Ground-state bootstrap of a Fermi–Pasta–Ulam–Tsingou chain with fixed ends

On the whole of ℝ³, with ħ = 1, H = 0.125p_x² + 0.5p_y² + 0.5p_z² + V and
  V = 0.25[x³ + (y − x)³ + (z − y)³ − z³] + 0.1[x⁴ + (y − x)⁴ + (z − y)⁴ + z⁴].
Bound the ground energy E₀ on both sides.

Bounds, including derived ones, are rounded outwards (lower ones down, upper ones up). Widths, growth factors and percentages come from the printed numbers, and keep two significant digits.

Expanded, V = 0.2x⁴ − 0.4x³y + 0.6x²y² − 0.4xy³ + 0.2y⁴ − 0.4y³z + 0.6y²z² − 0.4yz³ + 0.2z⁴ + 0.75x²y − 0.75xy² + 0.75y²z − 0.75yz². The partial derivatives of V are
  V_x = 0.8x³ − 1.2x²y + 1.2xy² − 0.4y³ + 1.5xy − 0.75y²
  V_y = −0.4x³ + 1.2x²y − 1.2xy² + 0.8y³ − 1.2y²z + 1.2yz² − 0.4z³ + 0.75x² − 1.5xy + 1.5yz − 0.75z²
  V_z = −0.4y³ + 1.2y²z − 1.2yz² + 0.8z³ + 0.75y² − 1.5yz
Stationarity, ⟨[H, O]⟩ = 0, gives
  O = xp_x: ⟨p_x²⟩ = 3.2⟨x⁴⟩ − 4.8⟨x³y⟩ + 4.8⟨x²y²⟩ − 1.6⟨xy³⟩ + 6⟨x²y⟩ − 3⟨xy²⟩
  O = yp_y: ⟨p_y²⟩ = −0.4⟨x³y⟩ + 1.2⟨x²y²⟩ − 1.2⟨xy³⟩ + 0.8⟨y⁴⟩ − 1.2⟨y³z⟩ + 1.2⟨y²z²⟩ − 0.4⟨yz³⟩ + 0.75⟨x²y⟩ − 1.5⟨xy²⟩ + 1.5⟨y²z⟩ − 0.75⟨yz²⟩
  O = zp_z: ⟨p_z²⟩ = −0.4⟨y³z⟩ + 1.2⟨y²z²⟩ − 1.2⟨yz³⟩ + 0.8⟨z⁴⟩ + 0.75⟨y²z⟩ − 1.5⟨yz²⟩
  O = p_x: 0.8⟨x³⟩ − 1.2⟨x²y⟩ + 1.2⟨xy²⟩ − 0.4⟨y³⟩ + 1.5⟨xy⟩ − 0.75⟨y²⟩ = 0
  O = p_y: −0.4⟨x³⟩ + 1.2⟨x²y⟩ − 1.2⟨xy²⟩ + 0.8⟨y³⟩ − 1.2⟨y²z⟩ + 1.2⟨yz²⟩ − 0.4⟨z³⟩ + 0.75⟨x²⟩ − 1.5⟨xy⟩ + 1.5⟨yz⟩ − 0.75⟨z²⟩ = 0
So E₀ = ⟨ε⟩, with ε = 0.6x⁴ − 1.2x³y + 1.8x²y² − 1.2xy³ + 0.6y⁴ − 1.2y³z + 1.8y²z² − 1.2yz³ + 0.6z⁴ + 1.875x²y − 1.875xy² + 1.875y²z − 1.875yz².

Every state has ⟨O†O⟩ ≥ 0, and the ground state also has ⟨O†[H, O]⟩ ≥ 0, as O cannot lower its energy. For O = ∂_x + W, with a polynomial W, these are ⟨P⟩ ≥ 0 and ⟨N⟩ ≥ 0, where
  P = 4xV_x + W² − W_x, N = ½V_xx − 2WV_x + 0.125W_x² + 0.5W_y² + 0.5W_z², and likewise in the other variables, with their own ⟨p²⟩ from above as the first term of P.

From below:
  O = ∂_x − 0.97 + 1.4x − 0.32y + 0.67x² + 0.27xy + 0.01xz − 0.03y² − 0.16yz + 0.14z²: P₁ = 3.6489x⁴ − 4.4382x³y + 0.0134x³z + 4.8327x²y² − 0.209x²yz + 0.1877x²z² − 1.6162xy³ − 0.087xy²z + 0.0724xyz² + 0.0028xz³ + 0.0009y⁴ + 0.0096y³z + 0.0172y²z² − 0.0448yz³ + 0.0196z⁴ + 1.876x³ + 6.3272x²y + 0.028x²z − 3.2568xy² − 0.4544xyz + 0.392xz² + 0.0192y³ + 0.1024y²z − 0.0896yz² + 0.6602x² − 1.4198xy − 0.0194xz + 0.1606y² + 0.3104yz − 0.2716z² − 4.056x + 0.3508y − 0.01z − 0.4591
  O = ∂_y − 0.15 − 0.42x + 0.93y − 0.27z + 0.47x² − 0.76xy + 0.04xz + 0.12y² + 0.37yz − 0.23z²: P₂ = 0.2209x⁴ − 1.1144x³y + 0.0376x³z + 1.8904x²y² + 0.287x²yz − 0.2146x²z² − 1.3824xy³ − 0.5528xy²z + 0.3792xyz² − 0.0184xz³ + 0.8144y⁴ − 1.1112y³z + 1.2817y²z² − 0.5702yz³ + 0.0529z⁴ − 0.3948x³ + 2.2626x²y − 0.2874x²z − 3.0144xy² + 0.174xyz + 0.1716xz² + 0.2232y³ + 2.1234y²z − 1.3776yz² + 0.1242z³ + 0.0354x² − 0.5532xy + 0.2148xz + 0.8289y² − 0.6132yz + 0.1419z² + 0.886x − 0.519y − 0.289z − 0.9075
  O = ∂_z + 0.14 − 0.13x − 0.24y + 0.92z + 0.09x² − 0.01xy − 0.17xz + 0.16y² − 0.28yz − 0.2z²: P₃ = 0.0081x⁴ − 0.0018x³y − 0.0306x³z + 0.0289x²y² − 0.047x²yz − 0.0071x²z² − 0.0032xy³ − 0.0488xy²z + 0.0992xyz² + 0.068xz³ + 0.0256y⁴ − 0.4896y³z + 1.2144y²z² − 1.088yz³ + 0.84z⁴ − 0.0234x³ − 0.0406x²y + 0.2098x²z − 0.0368xy² + 0.136xyz − 0.2608xz² − 0.0768y³ + 1.1788y²z − 1.9192yz² − 0.368z³ + 0.0421x² + 0.0596xy − 0.2868xz + 0.1024y² − 0.52yz + 0.7904z² + 0.1336x + 0.2128y + 0.6576z − 0.9004
  ε − 0.125P₁ − 0.5P₂ − 0.5P₃ = 0.0293875x⁴ − 0.087125x³y − 0.005175x³z + 0.2362625x²y² − 0.093875x²yz + 0.0873875x²z² − 0.305175xy³ + 0.311675xy²z − 0.24825xyz² − 0.02515xz³ + 0.1798875y⁴ − 0.4008y³z + 0.5498y²z² − 0.3653yz³ + 0.1511z⁴ − 0.0254x³ − 0.0269x²y + 0.0353x²z + 0.0577xy² − 0.0982xyz − 0.0044xz² − 0.0756y³ + 0.2111y²z − 0.2154yz² + 0.1219z³ − 0.121275x² + 0.424275xy + 0.038425xz − 0.485725y² + 0.5278yz − 0.4322z² − 0.0028x + 0.10925y − 0.18305z + 0.9613375
This is 0.58 plus a sum of squares, whose exact Gram matrix has size 10.
Hence E₀ ≥ 0.58.

From above:
  O = ∂_x + 3.7x: N₄ = −5.92x⁴ + 8.88x³y − 8.88x²y² + 2.96xy³ − 11.1x²y + 5.55xy² + 1.2x² − 1.2xy + 0.6y² + 0.75y + 1.71125
  O = ∂_y + 2.1y: N₅ = 1.68x³y − 5.04x²y² + 5.04xy³ − 3.36y⁴ + 5.04y³z − 5.04y²z² + 1.68yz³ − 3.15x²y + 6.3xy² − 6.3y²z + 3.15yz² + 0.6x² − 1.2xy + 1.2y² − 1.2yz + 0.6z² − 0.75x + 0.75z + 2.205
  O = ∂_z + 1.9z: N₆ = 1.52y³z − 4.56y²z² + 4.56yz³ − 3.04z⁴ − 2.85y²z + 5.7yz² + 0.6y² − 1.2yz + 1.2z² − 0.75y + 1.805
  −ε − 0.13N₄ − 0.21N₅ − 0.23N₆ − 0.19V_x − 0.13V_y + 0.02V_z = 0.1696x⁴ − 0.3072x³y + 0.4128x²y² − 0.2432xy³ + 0.1056y⁴ − 0.208y³z + 0.3072y²z² − 0.2016yz³ + 0.0992z⁴ − 0.1x³ + 0.3015x²y − 0.2415xy² − 0.036y³ + 0.2835y²z − 0.2775yz² + 0.068z³ − 0.3795x² + 0.318xy − 0.3105y² + 0.303yz − 0.3045z² + 0.1575x + 0.075y − 0.1575z − 1.1006625
This is −1.8 plus a sum of squares, whose exact Gram matrix has size 9.
Hence E₀ ≤ 1.8.

Give weight 1 to x, y and z and weight 2 to each momentum. Both conditions, for all O up to a total weight, and stationarity, for products of two such O, form a semidefinite program in the moments. Its least and greatest ⟨H⟩ bound E₀, and its duals are checked exactly. The width between the bounds is relative to the zero-point energy, E₀ − min V ≈ 1.15.

constraints | free moments | lower | upper | width | seconds
⟨V⟩ with position moments only | 34 | −0.2307 | none | — | 0.02
weight 2, without ⟨O†[H, O]⟩ ≥ 0 | 28 | 0.622 | none | — | 0.04
weight 2 (13 operators) | 46 | 0.622 | 1.528 | 0.79 | 0.1
weight 3 (32 operators) | 134 | 0.905 | 1.005 | 0.087 | 2
weight 4 (71 operators) | 263 | 0.91671 | 0.9192 | 0.0022 | 28

Trial states give E₀ ≤ 1.028 (Hartree product) and E₀ ≤ 0.91683 (24 oscillator states a variable). The bootstrap's upper bound passes the first at weight 3.

With constraints left out at weight 3, each bound's distance from the opposite end of the best interval, [0.91671, 0.91683], grows by the factor in brackets:

restriction | lower | upper
no O above weight 2 mixes three variables | 0.904 (×1.1) | 1.006 (×1.0)
⟨O†O⟩ only without momenta | −0.272 (×100) | 1.319 (×4.6)
⟨O†O⟩ only to weight 2 | 0.622 (×25) | 1.476 (×6.3)
no O of weight 3 acts on y | 0.706 (×18) | 1.318 (×4.5)
no O of weight 3 acts on z | 0.729 (×16) | 1.309 (×4.4)

The same constraints bound other means. The further columns are uncertified.

mean of | certified at weight 3 | a loose optimum at weight 2, without ⟨O†[H, O]⟩ ≥ 0 | Hartree product state
x | [0.26, 0.37] | 0.46 | 0.40
y | [0.13, 0.33] | 0.30 | 0.25
z | [−0.07, 0.10] | 0.0019 | −0.11
x² | [0.36, 0.47] | 0.46 | 0.36
y² | [0.64, 0.82] | 1.02 | 0.52
z² | [0.53, 0.71] | 0.77 | 0.46
xy | [0.15, 0.29] | 0.23 | 0.099
yz | [0.15, 0.31] | 0.19 | −0.027
xz | [0.017, 0.117] | 0.028 | −0.044

The variance of y is at least 0.531, so the dipole sum rule makes its polarizability at least 4 × 0.531² ≥ 1.127. A Gaussian with variances 0.2, 0.45 and 0.43, centred at (0.39, 0.23, −0.1), gives E₀ ≤ 1.044, above the best upper bound by 11% of the zero-point energy. The harmonic approximation min V + ½Σω, with min V ≈ −0.231 and ω ≈ 0.55, 1.15, 1.62, gives 1.429, which is provably too high.